Sums of squares for the gap of a qubit chain with a matrix-product ground state

On an infinite chain with the states |0⟩, |1⟩, Ω has amplitudes ⋯A(s₁)A(s₂)⋯, where
A(0) = [[0,1], [−1,0]]
A(1) = [[1,0], [0,−2]]
In H = Σhᵢ, each h projects 3 adjacent sites on the kernel of their density matrix in Ω. Bound the bulk gap Δ.

All bounds are rounded outwards (lower ones down, upper ones up). The percentage width comes from the printed bounds, as does the factor after “at least”, which is rounded down.

The entries of A(s₁)A(s₂)A(s₃) give the 3-site states that occur in Ω:
(1,1): −|001⟩ + 2|010⟩ − |100⟩ + |111⟩
(1,2): −|000⟩ + 4|011⟩ − 2|101⟩ + |110⟩
(2,1): |000⟩ − |011⟩ + 2|101⟩ − 4|110⟩
(2,2): 2|001⟩ − |010⟩ + 2|100⟩ − 8|111⟩
They span 4 of 8 dimensions. Products of length 2 span all 2×2 matrices and 3 sites have exactly 4 zero-energy states. So on any longer stretch those differ only by their end indices, and Ω is the infinite chain's only one. The range of h, split into the parts P that it does not mix, is the orthogonal complement, spanned by these orthogonal vectors (squared norms in brackets):
P₁: φ₁ = 2|000⟩ − |101⟩ (5); φ₂ = |000⟩ + |011⟩ + 2|101⟩ + |110⟩ (7)
P₂: φ₃ = |001⟩ − |100⟩ (2); φ₄ = 5|001⟩ + 4|010⟩ + 5|100⟩ + 2|111⟩ (70)

The transfer map E(X) = ΣA(s)XA(s)ᵀ is [[1,1], [1,4]] on X₁₁,X₂₂ and [[−2,−1], [−1,−2]] on X₁₂,X₂₁. From (x + 3)(x + 1)(x² − 5x + 3) = 0 its top eigenvalue is λ = (5 + √13)/2, with left eigenvector L = diag(1, 3.303) and right R = diag(1, 3.303). The next in modulus is −3, so the correlation length is 2.77.

Upper bound. Superpose, with phases zˣ = e^(ikx), the states in which site x has B in place of A, where B(0) = e₂₂, B(1) = e₂₁ in matrix units eᵢⱼ. A term of H feels only the copies with B under it, and each φ contributes (from unrounded λ, L and R, here and below):
φ | N = ⟨φ|BAA + zABA + z²AAB⟩ | tr(N†LNR)/‖φ‖²
φ₁ | (−2z−z²)e₁₁ + (−4z−2z²)e₂₂ | 44.63 + 35.71 cos k
φ₂ | (6z+3z²)e₂₂ | 70.12 + 56.10 cos k
φ₃ | (−2z−z²)e₁₂ + (−2z−z²)e₂₁ | 16.51 + 13.21 cos k
φ₄ | (−6z−3z²)e₁₂ + (6z+3z²)e₂₁ | 4.246 + 3.397 cos k
The sum 135.5 + 108.4 cos k, over λ³tr(LR) = 948.6, is the energy per site: 0.02857 at k = π. Copies 0,1,2,3 sites apart overlap by 0.277, −0.129, 0.0749, −0.0487, and the Fourier sum of all overlaps is the squared norm per site, 1.000. So Δ ≤ 0.0286. The single mode Σₓe^(ikx)(Oₓ − ⟨O⟩)Ω with O = |1⟩⟨0| and k = π gives 0.0633. Optimizing B on 1, 2, 3, 4, 5, 6 sites (4, 8, 16, 32, 64, 128 parameters, 0.09 s) gives Δ ≤ 0.0285715, 0.0285715, 0.0285715, 0.0285715, 0.0285715, 0.0285715 at k = π.

A short certificate, checked exactly, is M = (1/2){h₁,h₂} + (1/2){h₂,h₃} + {h₁,h₃} + (1/5)h₁ + (4/7)h₂ + (1/5)h₃ ≥ 0, with h² = h. The anticommutators have total weight 1 at each distance up to 2, as in H², and farther terms commute and have products ≥ 0. So the translates of M add up to at most H² − (1/35)H, and Δ ≥ 1/35.

Lower bounds. Let εₘ be the least nonzero level of m consecutive terms with open ends. Terms more than 2 apart commute, so their products are ≥ 0, and ‖h‖ ≤ 1. Squaring the block and adding its translates, as Knabe did, then gives Δ ≥ (mεₘ − 2²)/(m − 2), which no length below makes positive. More flexibly, a semidefinite program makes Σᵢⱼhᵢhⱼ/(m − |i − j|) − γΣhᵢ/m + Y⊗1 − 1⊗Y ≥ 0 on the block, where Y acts on the excited states of m − 1 terms, within each class of strings that they connect. Over all translates Y cancels and only distant products are missing, so H² ≥ γH and Δ ≥ γ.
m | largest matrix | εₘ ≥ | unknowns in Y | γ | seconds
3 | 16 | 0.2335 | 42 | 0.0285714 | 0.02
4 | 32 | 0.1507 | – | not run | <0.01
5 | 64 | 0.1091 | – | not run | <0.01
6 | 128 | 0.0855 | – | not run | 0.01
7 | 256 | 0.0709 | – | not run | 0.06
8 | 512 | 0.0612 | – | not run | 0.4

What mattered at m = 3. Each version of that inequality is limited by a worst block state (uncertified), whose products at distance 0, 1, … add up to about the best γ, in units of its energy. With Y = 0 it has 22.4, 55.2, 22.4% of its energy on successive terms (averaged over degenerate states), whereas Y forces equal shares.
version | % of its energy in the leading parts of h | products by distance | γ
Y = 0 | P₁: 65, P₂: 35 | 1.000, −1.205, 0.115 | none
full | P₁: 84, P₂: 16 | 1.0000, −1.1429, 0.1714 | 0.0285714
The best trial state puts 85, 15% of its energy in P₁, P₂.

So 1/35 ≤ Δ ≤ 0.0285715, a width of under 0.001% of the upper bound. The level ε₈ exceeds Δ by a factor of at least 2.1. A ring of 14 sites has gap 0.0286 (uncertified), but these bounds are for the infinite chain.